The one-dimensional soft-Coulomb model of [H–He–He–H]²⁺

Four electrons on a continuous line repel by w(r) = 1/√(r² + 1), in atomic units. Fixed nuclei of charges 1, 2, 2 and 1 at x = −3.5, −1.5, 0.5 and 3.5 attract each with v(x) = −1/√((x + 3.5)² + 1) − 2/√((x + 1.5)² + 1) − 2/√((x − 0.5)² + 1) − 1/√((x − 3.5)² + 1). E is the lowest singlet, and E′ the second singlet. Nuclear repulsion is not included.

Bounds, including those on v and orbital energies, are rounded outwards (lower ones down, upper ones up). Gaps come from the printed numbers.

Cutting the line at ±12 with Neumann conditions can only lower E, and v ≥ −0.531 outside. With one, two, three or four electrons out there, their repulsion dropped and the rest bounded as below, the energy is at least −7.575 − 0.531 = −8.106, −5.825 − 2 × 0.531 = −6.887, −3.246 − 3 × 0.531 = −4.839 or −4 × 0.531 = −2.124. So a lower bound for |x| < 12 holds on the whole line, up to −8.106.

At the nuclei, v(−3.5) = −1 − 2/√5 − 2/√17 − 1/√50 = −2.521, v(−1.5) = −1/√5 − 2 − 2/√5 − 1/√26 = −3.538, v(0.5) = −1/√17 − 2/√5 − 2 − 1/√10 = −3.453 and v(3.5) = −1/√50 − 2/√26 − 2/√10 − 1 = −2.166. Inside the cuts, orbitals 1 to 4 have energies of at least −3.246, −2.727, −2.199, −1.881. Dropping w gives E ≥ −2 × 3.246 − 2 × 2.727 = −11.946.

A preliminary trial state gives E ≤ −8.84. Bazley's inequality w ≥ P[P(w + c)⁻¹P]⁻¹P − c holds for any projection P and shift c > 0. If P keeps the orbital products with energy under the cutoff −8.84 + 6c, all others stay at or above −8.84, and a finite matrix gives the bound. Projected singly, the pairs in the orbitals (1,1,2,2), even or odd under exchange, would trade means for harmonic means:
pair | number | ⟨w⟩ | 1/⟨1/(w + 0.1)⟩ − 0.1
(1,1) even | 1 | 0.710 | 0.643
(1,2) odd | 3 | 0.590 − 0.132 ≈ 0.458 | 0.418
(1,2) even | 1 | 0.590 + 0.132 ≈ 0.722 | 0.653
(2,2) even | 1 | 0.569 | 0.459
First order is about −11.946 + 0.710 + 3 × 0.458 + 0.722 + 0.569 ≈ −8.571. The cutoff −8.24 keeps 144 singlets and gives −8.861. The best trial state's main configurations in the first eight orbitals have these uncertified weights.
orbitals | energy | in that matrix's lowest state | in the best trial state
(1,1,2,2) | −2 × 3.246 − 2 × 2.727 = −11.946 | 0.6490 | 0.6425
(1,1,2,4) | −2 × 3.246 − 2.727 − 1.881 = −11.100 | 0.2300 | 0.2333
(1,2,2,3) | −3.246 − 2 × 2.727 − 2.199 = −10.899 | 0.0723 | 0.0730
(1,1,3,3) | −2 × 3.246 − 2 × 2.199 = −10.890 | 0.0236 | 0.0240
(1,1,4,4) | −2 × 3.246 − 2 × 1.881 = −10.254 | 0.0054 | 0.0057
(1,2,3,4) | −3.246 − 2.727 − 2.199 − 1.881 = −10.053 | 0.0051 | 0.0054
(1,1,2,3) | −2 × 3.246 − 2.727 − 2.199 = −11.418 | 0.0042 | 0.0043
all others | – | 0.0104 | 0.0118

Rayleigh–Ritz with walls at ±12 gives upper bounds, and gaps are relative to w's effect, 3.09.
c | cutoff | Neumann states | lower | upper | gap | time
0.1 | −8.24 | 144 | −8.861 | −8.850 | 0.36% | 0.12 s
0.3 | −7.04 | 457 | −8.8546 | −8.8511 | 0.11% | 0.18 s
0.5 | −5.84 | 1158 | −8.8529 | −8.8514 | 0.049% | 0.84 s
So −8.8529 ≤ E ≤ −8.8514. Removing electrons in turn (the least spin is lowest, by Lieb–Mattis) leaves [H–He–He–H]³⁺ in [−7.5747, −7.5736], costing 1.2767 to 1.2793, then [H–He–He–H]⁴⁺ in [−5.82445, −5.82444], costing 1.74915 to 1.75026, then [H–He–He–H]⁵⁺ in [−3.24598, −3.24597], costing 2.57846 to 2.57848.

The same method encloses the other state.
state | bound without w (inside the cuts) | main orbitals and weight | lower | upper | minus E
second singlet | −11.418 | (1,1,2,3), 38% | −8.5550 | −8.5535 | [0.2964, 0.2994]

Moving the four nuclei gives:
spacings | nuclear repulsion | that plus E | E′ − E
1, 1, 2 | 6w(1) + 4w(2) + 2w(3) + w(4) = 6.9065 | [−3.7500, −3.7475] | [0.5130, 0.5208]
1.5, 1.5, 2.5 | 5.3674 | [−4.3197, −4.3153] | [0.3893, 0.3981]
2, 2, 3 | 4.33446 | [−4.5185, −4.5169] | [0.2964, 0.2994]
2.5, 2.5, 3.5 | 3.6157 | [−4.5593, −4.5562] | [0.2297, 0.2378]
3.5, 3.5, 4.5 | 2.6997 | [−4.5150, −4.5097] | [0.1569, 0.1681]
So along this path the total has a local minimum between (2, 2, 3) and (3.5, 3.5, 4.5).